Two-electron density-matrix bounds for cyanogen chloride (ClCN), (16e, 12o)

The model geometry is linear, with these bond lengths in Å: C–Cl 1.63; C–N 1.16. H is the Coulomb Hamiltonian of 16 electrons in the 12 natural orbitals of a ¹A₁ CASSCF/cc-pVDZ solution, with 7 inner orbitals (5 a₁, 1 b₁, 1 b₂) kept full. This finite model is defined by its integrals in double precision, and its lower bounds say nothing about the continuum.

Orbitals (C2v labels; main atomic weights):
1 (a₁): Cl 3sσ
2 (b₁), 3 (b₂): Cl 3pπ
4 (a₁): mainly s (σ); N 2s 78%, C 2p 8%
5 (a₁): σ(C–N); N 2p 64%, C 2s 27%
6 (a₁): σ(C–Cl); Cl 3p 54%, C 2p 31%
7 (b₁), 8 (b₂): π(C–N); N 2p 54%, C 2p 45%
9 (b₁), 10 (b₂): π*(C–N); C 2p 50%, N 2p 46%
11 (a₁): σ*(C–Cl, C–N); C 2s 46%, Cl 3p 31%
12 (a₁): σ*(C–Cl, C–N); C 2p 40%, N 2s 18%, N 2p 17%

The determinant Φ with occupations |222222220000⟩ lies at −551.7854 hartree. E is H's lowest singlet eigenvalue, in millihartree (mEh) from there, and −E will be called the correlation energy. How closely does each positivity condition bound E, and what does it forbid?

Energy bounds are rounded outwards (lower ones down, upper ones up). The gaps and percentages that follow come from the printed numbers, and are rounded down where marked ≥.

⟨H⟩ is linear in the one- and two-electron density matrices (the moments), so its minimum under conditions that every state obeys is a lower bound, here certified in interval arithmetic. The minimizing moments are called the optimum. With annihilators a, occupations n = a†a and their total N, ⟨B†B⟩ ≥ 0 for any linear combination B of monomials aa (D), a†a† (Q) or a†a (G). For aaa (T1) or a†aa (T2), the three-electron terms cancel in ⟨B†B + BB†⟩ ≥ 0. The moments are spin-invariant, and obey the sum rules ⟨X(N − 16)⟩ = ⟨XS_z⟩ = 0 for X = 1 or a†a. So the 16 electrons form 36 singlet and 84 triplet pairs, and the 8 holes 10 and 18. The 1,599 distinct moments fill blocks of these sizes.
operators | A₁ | A₂ | B₁ | B₂
D, Q, spin 0 | 33 | 9 | 18 | 18
D, Q, spin 1 | 21 | 9 | 18 | 18
G, spin 0 | 54 | 18 | 36 | 36
G, spin 1 | 54 | 18 | 36 | 36
T1, spin 1/2 | 178 | 108 | 143 | 143
T1, spin 3/2 | 56 | 54 | 55 | 55
T2, spin 1/2 | 540 | 324 | 432 | 432
T2, spin 3/2 | 234 | 162 | 198 | 198

H couples Φ by V = 247 mEh to a function with occupations |222222111100⟩ that lies Δ = 1197 above it, so those two alone reach about Δ/2 − √(V² + Δ²/4) = −49. Full CI (18,153 ¹A₁ functions) gives a state Ψ with the leading weights |222222220000⟩ 0.911, |222222111100⟩ 0.018, |222222022000⟩ 0.014, |222222200200⟩ 0.014, |222212121010⟩ 0.0048, |222212210110⟩ 0.0048 and occupations 1.999, 1.996, 1.996, 1.994, 1.978, 1.975, 1.937, 1.937, 0.069, 0.069, 0.034, 0.016. Ψ proves E ≤ −162.058 and is numerically exact, so a lower bound's gap to that is its own slack. Among cheaper upper bounds, CISD (173 functions) gives −148.6, CISDT (1,093 functions) gives −150.3 and CISDTQ (4,305 functions) gives −161.58.

In the ladder, Pauli caps each spin orbital at one electron. An eigenvalue is the least value of a condition's mean square over B with coefficients of norm 1, and the last column has those below −10⁻⁵ of the next two conditions, at each optimum.
conditions | E ≥ | gap | gap over −E | seconds | eigenvalues
D | −28125 | 27962.942 | 17255% | 1.4 | Q −7.0, G −56
D+Pauli | −19978 | 19815.942 | 12228% | 1.5 | Q −1.0, G −14
DQ | −1247 | 1084.942 | 669% | 1.2 | G −2.1, T1 −0.39
DG | −217.5 | 55.442 | 34% | 1.7 | Q −0.074, T1 −0.067
DQG | −182.1 | 20.042 | 12% | 1.9 | T1 −0.0078, T2 −0.011
DQG+T1 | −174.79 | 12.732 | 7.9% | 4.6 | T2 −0.0051
DQG+T2 | −163.319 | 1.261 | 0.78% | 47 | –
DQG+T1+T2 | −163.319 | 1.261 | 0.78% | 53 | –

D alone lets orbital 1 [Cl 3sσ] hold 7.87 electrons, and Pauli closes 29% of the D gap.

The D+Pauli optimum violates Q, for example on orbital 1 [Cl 3sσ]. For B = a†₁↑a†₁↓, B†B = (1−n₁↑)(1−n₁↓) = 1 − n₁↑ − n₁↓ + n₁↑n₁↓ has the rounded mean 0.000 in Ψ, but −0.992 in that optimum. In all, Q closes 95% of the D+Pauli gap. Imposing this inequality alone gives E ≥ −19396, or 3.1% of the gain from Q.

The DQ optimum violates G, for example on orbitals 9, 10 [π*(C–N)]. Take B₁ = a†₁₀↓a₉↓ and B₂ = a†₉↑a₁₀↑.
rounded mean of | Ψ | DQ
B₁†B₁ = n₉↓(1−n₁₀↓) = n₉↓ − n₉↓n₁₀↓ | 0.030 | −0.026
B₂†B₂ = (1−n₉↑)n₁₀↑ = n₁₀↑ − n₉↑n₁₀↑ | 0.030 | −0.026
B₁†B₂ = a†₉↓a₁₀↓a†₉↑a₁₀↑ = a†₉↑a†₉↓a₁₀↓a₁₀↑ | 0.005 | 0.135
The last column's −0.026 for B₁ is already impossible, and the cross term makes it worse. For B = B₁ − B₂, ⟨B†B⟩ = −0.026 − 0.026 − 2×0.135 = −0.322, against 0.050 in Ψ. In all, G closes 98% of the DQ gap. Imposing this 2×2 block alone gives E ≥ −1244, or 0.3% of the gain from G. All of G on these 2 orbitals gives E ≥ −1244, or 0.3% of that gain.

The DG optimum violates Q, for example on orbitals 7 [π(C–N)] and 9 [π*(C–N)]. Take B₁ = a†₉↑a†₉↓ and B₂ = a†₇↑a†₇↓.
rounded mean of | Ψ | DG
B₁†B₁ = (1−n₉↑)(1−n₉↓) = 1 − n₉↑ − n₉↓ + n₉↑n₉↓ | 0.950 | 0.945
B₂†B₂ = (1−n₇↑)(1−n₇↓) = 1 − n₇↑ − n₇↓ + n₇↑n₇↓ | 0.017 | 0.015
B₁†B₂ = a₉↓a₉↑a†₇↑a†₇↓ = a†₇↑a†₇↓a₉↓a₉↑ | −0.123 | −0.145
In the last column the cross term's size exceeds the Cauchy–Schwarz limit √(0.945×0.015) = 0.119. For B = B₁ + 5B₂, ⟨B†B⟩ = 0.945 + 25×0.015 − 10×0.145 = −0.130, against 0.145 in Ψ. In all, Q closes 64% of the DG gap. Imposing this 2×2 block alone gains next to nothing. All of Q on these 2 orbitals gains next to nothing.

The DQG optimum violates T1, for example on orbitals 5 [σ(C–N)], 6 [σ(C–Cl)] and 11, 12 [σ*(C–Cl, C–N)]. Take B₁ = a₁₂↑a₁₁↑a₅↑ and B₂ = a₁₂↑a₁₁↑a₆↑ (braces are anticommutators).
rounded mean of | Ψ | DQG
{B₁†, B₁} = n₅↑n₁₁↑n₁₂↑ + (1−n₅↑)(1−n₁₁↑)(1−n₁₂↑) = 1 − n₅↑ − n₁₁↑ − n₁₂↑ + n₅↑n₁₁↑ + n₅↑n₁₂↑ + n₁₁↑n₁₂↑ | 0.0026 | 0.0038
{B₂†, B₂} = n₆↑n₁₁↑n₁₂↑ + (1−n₆↑)(1−n₁₁↑)(1−n₁₂↑) | 0.0007 | −0.0001
{B₁†, B₂} = [n₁₁↑n₁₂↑ − (1−n₁₁↑)(1−n₁₂↑)]a†₅↑a₆↑ = −(1 − n₁₁↑ − n₁₂↑)a†₅↑a₆↑ | −0.0010 | −0.0025
The last column's −0.0001 for B₂ is already impossible, and the cross term makes it worse. For B = B₁ + 2B₂, ⟨B†B + BB†⟩ = 0.0038 − 4×0.0001 − 4×0.0025 = −0.0066, against 0.0014 in Ψ. In all, T1 closes 36% of the DQG gap. Imposing this 2×2 block alone gives E ≥ −181.96, or 1.9% of the gain from T1. All of T1 on these 4 orbitals gives E ≥ −181.65, or 6.2% of that gain.

The DQG optimum violates T2, for example on orbitals 5 [σ(C–N)], 6 [σ(C–Cl)] and 11, 12 [σ*(C–Cl, C–N)]. Take B₁ = a†₆↓a₁₂↑a₁₁↑, B₂ = a†₁₁↓a₁₂↑a₆↑ and B₃ = a†₁₁↓a₁₂↑a₅↑.
rounded mean of | Ψ | DQG
{B₁†, B₁} = (1−n₆↓)n₁₁↑n₁₂↑ + n₆↓(1−n₁₁↑)(1−n₁₂↑) = n₆↓ − n₆↓n₁₁↑ − n₆↓n₁₂↑ + n₁₁↑n₁₂↑ | 0.9714 | 0.9728
{B₂†, B₂} = n₆↑(1−n₁₁↓)n₁₂↑ + (1−n₆↑)n₁₁↓(1−n₁₂↑) | 0.0083 | 0.0074
{B₃†, B₃} = n₅↑(1−n₁₁↓)n₁₂↑ + (1−n₅↑)n₁₁↓(1−n₁₂↑) | 0.0051 | 0.0051
{B₁†, B₂} = −[n₁₂↑ + (1−n₁₂↑)]a†₁₁↑a†₁₁↓a₆↓a₆↑ = −a†₁₁↑a†₁₁↓a₆↓a₆↑ | 0.0668 | 0.0745
{B₁†, B₃} = −[n₁₂↑ + (1−n₁₂↑)]a†₁₁↑a†₁₁↓a₆↓a₅↑ = −a†₁₁↑a†₁₁↓a₆↓a₅↑ | −0.0063 | 0.0071
{B₂†, B₃} = [(1−n₁₁↓)n₁₂↑ − n₁₁↓(1−n₁₂↑)]a†₆↑a₅↑ = −(n₁₁↓ − n₁₂↑)a†₆↑a₅↑ | −0.0030 | −0.0045
For B = B₁ − 9B₂ − 6B₃, the last column gives ⟨B†B + BB†⟩ = 0.9728 + 81×0.0074 + 36×0.0051 − 18×0.0745 − 12×0.0071 − 108×0.0045 = −0.1564, against 0.3765 in Ψ. In all, T2 closes 94% of the DQG gap. Imposing this 3×3 block alone gives E ≥ −181.98, or 0.6% of the gain from T2. All of T2 on these 4 orbitals gives E ≥ −181.41, or 3.7% of that gain.

The DQG+T1 optimum violates T2, for example on orbitals 1 [Cl 3sσ], 7, 8 [π(C–N)] and 9, 10 [π*(C–N)]. Take B₁ = a†₁↓a₁₀↑a₉↑ and B₂ = a†₁↓a₈↑a₇↑.
rounded mean of | Ψ | DQG+T1
{B₁†, B₁} = (1−n₁↓)n₉↑n₁₀↑ + n₁↓(1−n₉↑)(1−n₁₀↑) = n₁↓ − n₁↓n₉↑ − n₁↓n₁₀↑ + n₉↑n₁₀↑ | 0.9352 | 0.9295
{B₂†, B₂} = (1−n₁↓)n₇↑n₈↑ + n₁↓(1−n₇↑)(1−n₈↑) | 0.0045 | 0.0027
{B₁†, B₂} = [(1−n₁↓) + n₁↓]a†₉↑a†₁₀↑a₈↑a₇↑ = a†₉↑a†₁₀↑a₈↑a₇↑ | 0.0490 | 0.0542
In the last column the cross term's size exceeds the Cauchy–Schwarz limit √(0.9295×0.0027) = 0.0501. For B = B₁ − 14B₂, ⟨B†B + BB†⟩ = 0.9295 + 196×0.0027 − 28×0.0542 = −0.0589, against 0.4452 in Ψ. In all, T2 closes 90% of the DQG+T1 gap. Imposing this 2×2 block alone gains next to nothing. All of T2 on these 5 orbitals gains next to nothing.

The optima's moments, here and above, are uncertified. In this selection, n with no arrow counts both spins, and S is an orbital's spin.
rounded mean of | Ψ | DQG+T1+T2 | DQG+T1 | DQG | DQ
n₁ | 1.999 | 1.999 | 1.999 | 1.999 | 1.996
n₂, n₃ | 1.996 | 1.996 | 1.993 | 1.994 | 1.906
n₄ | 1.994 | 1.993 | 1.992 | 1.990 | 1.452
n₅ | 1.978 | 1.977 | 1.975 | 1.971 | 1.572
n₆ | 1.975 | 1.974 | 1.973 | 1.970 | 1.776
n₇, n₈ | 1.937 | 1.936 | 1.931 | 1.928 | 1.523
n₉, n₁₀ | 0.069 | 0.071 | 0.077 | 0.081 | 0.534
n₁₁ | 0.034 | 0.035 | 0.043 | 0.043 | 0.838
n₁₂ | 0.016 | 0.016 | 0.018 | 0.020 | 0.440
a†₉↑a†₉↓a₇↓a₇↑ | −0.123 | −0.124 | −0.127 | −0.127 | −0.407
a†₁₁↑a†₁₁↓a₆↓a₆↑ | −0.067 | −0.067 | −0.068 | −0.074 | −0.065
a†₉↑a†₉↓a₄↓a₄↑ | −0.028 | −0.028 | −0.037 | −0.037 | 0.023
S₇·S₉ | −0.016 | −0.015 | −0.016 | −0.016 | 0.064
S₉·S₁₀ | −0.007 | −0.008 | −0.009 | −0.012 | 0.097

So −163.319 ≤ E ≤ −162.058. CISD provably holds at least 148.6/182.1 ≥ 81.6% of the correlation energy by DQG, and 148.6/163.319 ≥ 90.9% by DQG+T1+T2.